Exactly solvable pieces for the SU(3) Heisenberg model on the anisotropic honeycomb lattice, J = (1, 1/4)

SU(3) spins, each with three colours, sit on the infinite anisotropic honeycomb lattice. Its 2D cell has two sites (A1, A2), and A2(−1,0) is A2 shifted by (−1,0) cells. Each cell's three bonds form two symmetry classes:
class 1, J₁ = 1: A1–A2, A1–A2(−1,0) (making chains)
class 2, J₂ = 1/4: A1–A2(0,−1) (making dimers)
H = Σ J Pᵢⱼ counts each bond once, and Pᵢⱼ swaps two sites' colours. Bound the ground-state energy per site, e.

Decimal bounds are rounded outwards (lower ones down, upper ones up). Gaps and percentages come from the printed numbers.

Let pₖ be the mean of ⟨P⟩ over class k. The classes have 1 and 1/2 bonds per site, so e = p₁ + (1/8)p₂. An operator inequality on a small piece, averaged over its symmetry copies, constrains p₁ and p₂ in any state. Minimizing e under such constraints gives a lower bound. A piece's sites are numbered as listed. The sum C of all swaps within a set equals Σ (column − row) over the boxes of its Young diagram, which has at most three rows, and subsets' diagrams combine by the Littlewood–Richardson rule. Diagrams are given by row lengths, in the order of the C terms.

Single bonds allow −1 ≤ p₁, p₂ ≤ 1, so e ≥ −9/8, with the optimum p = (−1, −1).

Stars.
(a) On the three-arm star {A1, A2, A2(−1,0), A2(0,−1)}, P₁₂+P₁₃+P₁₄ = C(1…4) − C(2…4) has minimum −2, at [2,1,1] [2,1] (C = −2, 0), and next −1, at [3,1] [3] (C = 2, 3). Its bonds 1–2, 1–3 (class 1) and 1–4 (class 2) give 2p₁ + p₂ ≥ −2, which the last optimum's −3 violates.
By p₁ ≥ −1 and (a), e = (3/4)p₁ + (1/8)(2p₁ + p₂) ≥ −3/4 − 1/4 = −1, now at p = (−1, 0).

Trial states give upper bounds.
A group of n sites, antisymmetrized in n colours, has P = −1 inside. Between groups of n and m sites with s colours in common, ⟨P⟩ = s/(nm).
Colour {A1, A2} with 1,2 and {A1(0,1), A2(0,1)} with 1,3, and repeat by (1,1) and (1,−1). Then p₁ = (2 × (−1) + 2 × 1/4)/4 = −3/8 and p₂ = 1/4, so e ≤ −11/32 = −0.34375.
Colour {A1, A1(−1,0), A2(−1,0)} with 1,2,3 and {A2, A1(1,0), A2(1,0)} with 1,2,3, and repeat by (1,1) and (1,−2). Then p₁ = (4 × (−1) + 2 × 1/3)/6 = −5/9 and p₂ = 1/3, so e ≤ −37/72 < −0.5138.
Random colours have e = 3/8, and the second state gains 8/9 on that.

Each row keeps the pieces above it, except in the last column. Gaps run from the exact fractions above to the −37/72 of the second state, relative to that gain.
pieces added | inequalities kept for these pieces (the strongest for each left side) | e ≥ | gap | e ≥ from these and single bonds
single bonds | 4 | −1.1250 | 69% | −1.1250
stars | 3 | −1.0000 | 55% | −1.0000
Of the inequalities kept in all rows together, two aren't printed above, as no bound in the table needs them.

So −1.0000 ≤ e ≤ −0.5138. The second state leaves slack 4/9 in p₁ ≥ −1 and 11/9 in (a). Multiplied by 3/4 and 1/8, that is 69% and 31% of the gap of 35/72. With e ≤ −37/72, the inequalities above force p₁ ≤ −0.388. Separable pairs have p₁ ≥ 0, so there are entangled bonds in class 1.

With unweighted pieces alone, the bound depends on the number of colours as follows:
colours | inequalities that decide | e ≥
2 | 2p₁ ≥ −1 (two-arm star); 2p₁ + p₂ ≥ −1 (three-arm star) | −1/2
3 | p₁ ≥ −1 (bond); 2p₁ + p₂ ≥ −2 (three-arm star) | −1
4, 5, 6 or 8 | p₁ ≥ −1 (bond); p₂ ≥ −1 (bond) | −9/8